The Hartree–Fock weight in XeH₂, from energy moments

XeH₂ is linear, in the order H–Xe–H along z. It has Xe–H = 1.89 Å. Ĥ is the Coulomb Hamiltonian of 10 electrons (18 more are frozen) in 10 orbitals: 3σg² 2σu² 2πu⁴ 4σg² of Hartree–Fock (RHF) in def2-TZVP (whose core potential replaces a further 28 electrons, not counted in the labels), and the span of their 5 most occupied MP2 natural virtuals. Its rounded integrals define a finite-basis problem, not the continuum one. Energies are in mEh, with totals counted from E(RHF) = −329.223 Eh. The Fock levels are 3σg −1074, 2σu −610, 2πu −507, 4σg −308, 3σu 163, 2πg 447 and 2δg 509. Percentages are uncertified weights of vectors in excitations i → a of the RHF determinant (only the largest are listed).

ψ is the lowest of 2552 ¹Ag states (in D₂h), with energy E₀. Bound w = |⟨Φ|ψ⟩|², for the RHF determinant Φ, from its Lanczos coefficients a_k (diagonal) and b_k, which encode its energy moments, and a sharp floor under the second level. Bounds are rounded outwards. Widths are taken from the printed bounds; other table entries, intermediate steps and diagnostics use unrounded values.

As exceptions, (V/D)², the share of the variance and the share of the slack come from the printed numbers.

The second ¹Ag level (47% 4σg² → 3σu²), rounded down, is β = 315. A verified Cholesky factorization of Ĥ − β plus a rank-one term proves that only ψ lies below it (this step needs the whole matrix, and is not timed below). So w is Φ's whole weight below 315. These are the heaviest excitations in ψ, each with the norm V and mean energy D of its part of ĤΦ, and the first-order weight (V/D)² (all uncertified):
excitation | coupling V | energy D | (V/D)² | weight in ψ
4σg² → 3σu² | 132 | 528 | 0.062 | 0.052
2πu² → 2δg² | 192 | 1633 | 0.014 | 0.011
2σu 2πu → 2πg 2δg | 142 | 1618 | 0.0077 | 0.0063
2πu² → 2πg² | 127 | 1445 | 0.0077 | 0.0059
2πu 4σg → 3σu 2πg | 105 | 1145 | 0.0084 | 0.0045

Their V² make up 79% of the variance, b₁² = 358.38². With a₁ = 0, Cantelli's inequality gives w ≥ 315²/(315² + 358.38²) ≈ 0.435. Next, a₂ = 1598.45, so the Ritz values are 799.225 ∓ √(799.225² + 358.38²) = −76.67 and 1675.12. As E₀ is below the first, averaging (Ĥ − 1675.12)² in Φ gives w ≤ (358.38² + 1675.12²)/1751.79² ≈ 0.957 (Gauss). For the other side, the pivots of the Lanczos matrix minus β start from d₁ = −315, with d₂ = 1598.45 − 315 + 358.38²/315 = 1691.2. Closing the chain with a* = β + b₂²/d₂ = 315 + 673.31²/1691.2 = 583.1 makes β an eigenvalue, with the levels −119.7, 315 and 1986.2 (Gauss–Radau) and the lowest eigenvector (1, −0.3340, 0.3200). No spectrum with these moments has less weight below β (Chebyshev–Markov–Stieltjes), so w ≥ 1/(1 + 0.3340² + 0.3200²) ≈ 0.823.

Repeating this for 10 steps (40 ms to find a_k and b_k), the lowest levels also enclose E₀ (Lehmann, Ritz). The last column uses the uncertified w = 0.90747:
k | a_k | b_k | d_k | a* | E₀ ≥ | E₀ ≤ | w ≥ | w ≤ | width/(1 − w)
1 | 0 | 358 | −315 | −93 | −407.8 | 0 | 0.435 | 1 | 6.1
2 | 1598 | 673 | 1691 | 583 | −119.7 | −76.6 | 0.823 | 0.957 | 1.4
3 | 2158 | 1269 | 1575 | 1337 | −99.0 | −86.5 | 0.889 | 0.941 | 0.56
4 | 2337 | 1309 | 1000 | 2029 | −96.2 | −91.4 | 0.901 | 0.926 | 0.27
5 | 3256 | 1467 | 1227 | 2069 | −95.4 | −93.6 | 0.905 | 0.917 | 0.13
6 | 3336 | 1672 | 1268 | 2519 | −95.08 | −94.47 | 0.9067 | 0.9114 | 0.051
7 | 3641 | 1658 | 1122 | 2764 | −95.03 | −94.81 | 0.9071 | 0.9089 | 0.019
8 | 4120 | 1729 | 1356 | 2519 | −95.000 | −94.934 | 0.90735 | 0.90797 | 0.0067
9 | 4090 | 1781 | 1571 | 2334 | −94.991 | −94.967 | 0.90742 | 0.90767 | 0.0027
10 | 3744 | 1827 | 1409 | 2685 | −94.9876 | −94.9792 | 0.907454 | 0.907549 | 0.0010

At k = 3, 36% of the slack is in the lower bound, whose spectrum puts 0.071 at 315. The true second level has 0.040, and the heaviest excited levels have 0.040 at 316 (47% 4σg² → 3σu²), 0.0052 at 600 (43% 2σu → 3σu) and 0.0064 at 988 (27% 2πu 4σg → 3σu 2πg), uncertified. Lowering β to 110 or −13 would leave w ≥ 0.783 or 0.402. Knowing E₀ = −94.99 would give Eckart's w ≥ 315/409.99 ≈ 0.768, and Gordon's w ≤ 1/(1 + (94.99/358.38)²) ≈ 0.935, and then [0.895, 0.919] at k = 2, [0.9048, 0.9109] at k = 3 and [0.9067, 0.9087] at k = 4.